One electron on the bare nuclei of C₄H₁₀Si (SMILES CC1([SiH3])CC1)

The 15 nuclei of C₄H₁₀Si are fixed by this idealized Z-matrix, in bohr and degrees:
C1
C2 C1 2.85
Si3 C2 3.6 C1 115
C4 C2 2.85 C1 119 Si3 145
C5 C4 2.85 C2 60 C1 110
H6 C1 2.05 C2 111 Si3 180
H7 C1 2.05 C2 111 Si3 −60
H8 C1 2.05 C2 111 Si3 60
H9 Si3 2.8 C2 110 C1 180
H10 Si3 2.8 C2 110 C1 60
H11 Si3 2.8 C2 110 C1 −60
H12 C4 2.05 C2 120 C5 105
H13 C4 2.05 C2 119 C5 −105
H14 C5 2.05 C2 119 C4 105
H15 C5 2.05 C2 120 C4 −105
One nonrelativistic electron in ℝ³ has H = −½Δ − Σ Zᵢ/rᵢ in atomic units. We enclose the deepest levels of this ion, C₄H₁₀Si⁴⁷⁺.

Bounds are rounded outwards (lower ones down, upper ones up). Percentages come from the printed numbers.

Near a nucleus Z, the other 14 attract by Φ + U₁ + U₂ + …, where the multipole Uₗ has the angular mean square (Mₗrˡ)²/(2l+1), so M₁ is the field. Its 1s level should be near e = −Z²/2 − Φ. Distances are shown rounded, but all sums use them unrounded.
Si3: Φ = 6/5.45 + 6/3.6 + 6/5.50 + 6/5.47 + 1/7.27 + 2×1/5.84 + 3×1/2.8 + 1/5.66 + 1/7.30 + 1/7.26 + 1/5.62 ≈ 7.137, so e ≈ −105.137. The fields, 0.46 from C2, 0.20 from C1, 0.20 from C5, 0.20 from C4 and 10 more, combine to M₁ = 1.00; M₂ = 0.170 and M₃ = 0.071.

Cutting space into disjoint balls and their exterior, with Neumann conditions, lowers every level. For a nucleus alone in a ball of radius d, the slopes of hydrogen's regular s and p solutions at Zd give floors, in units of Z²: Si (d = 1) has its first two levels above −0.501×196 and −0.127×196; C (d = 0.7) has no level under −0.522×36; H (d = 0.6) has no level under −2.557. In C2's ball the others attract by at most Σ Z/(distance − 0.7) ≈ 3×6/2.15 + 14/2.9 + 3×1/3.36 + 3×1/4.56 + 2×1/3.56 + 2×1/3.54, which rounds up to 15.9. The exterior's potential is harmonic, so it is lowest on some ball's surface. For each ball, here are that attraction, the floors under its first two levels, and the floor under the potential on its surface.
ball | others | first | second | surface
C1 | 12.1 | −30.9 | – | −20.7
C2 | 15.9 | −34.7 | – | −24.5
Si3 | 9.4 | −107.6 | −34.3 | −23.4
C4, C5 | 13.1 | −31.9 | – | −21.7
H12 (the worst H) | 13.0 | −15.6 | – | −14.7
So at most one level lies under ρ = −34.7, set by C2's first level, and the ground energy is at least −107.6, against −1152 for the united atom. The balls tried give no ρ a full hartree above the 1s levels of C, so those aren't enclosed.

With that count, Temple's lower bound lies about σ²/(−34.7 − e) under the energy of a trial function with variance σ². A plain 1s has σ² ≈ M₁²/Z² + 9M₂²/2Z⁴ + 45M₃²/Z⁶. The factor 1 + Σ Uₗ(1/(lZ²) + r/((l+1)Z)), over l ≤ L, cancels those multipoles and gains about 9M₁²/4Z⁴ + 15M₂²/2Z⁶ + 525M₃²/8Z⁸.
Si3: σ² ≈ 1.00²/196 + 0.170²/8537 + 0.071²/167323 ≈ 0.0051, and with every remainder bounded it is at most 0.0052, costing 0.0052/70.4 = 7.4×10⁻⁵. Polarizing gains 5.9×10⁻⁵ + 2.9×10⁻⁸ + 2.2×10⁻¹⁰, and leaves σ² ≤ 3.9×10⁻⁶, 5.8×10⁻⁸, 2.5×10⁻⁸ for L = 1, 2, 3.

Temple's and Ritz's bounds take 0.1 s of interval arithmetic. The table has the level's enclosure without polarization, its widths before rounding as L grows, and the best enclosure.
level | near | L=0 | widths at L=1, 2, 3 | best | width/Φ
1 | Si3 | [−105.136599, −105.136525] | 5×10⁻⁸, 8×10⁻¹⁰, 3×10⁻¹⁰ | [−105.136584257, −105.136584256] | 1×10⁻⁸%

To more digits Si3's e is in [−105.1365256, −105.1365255], so level 1 lies between 5.86×10⁻⁵ and 5.88×10⁻⁵ below it. The balls' −107.6 was 2.3% too low.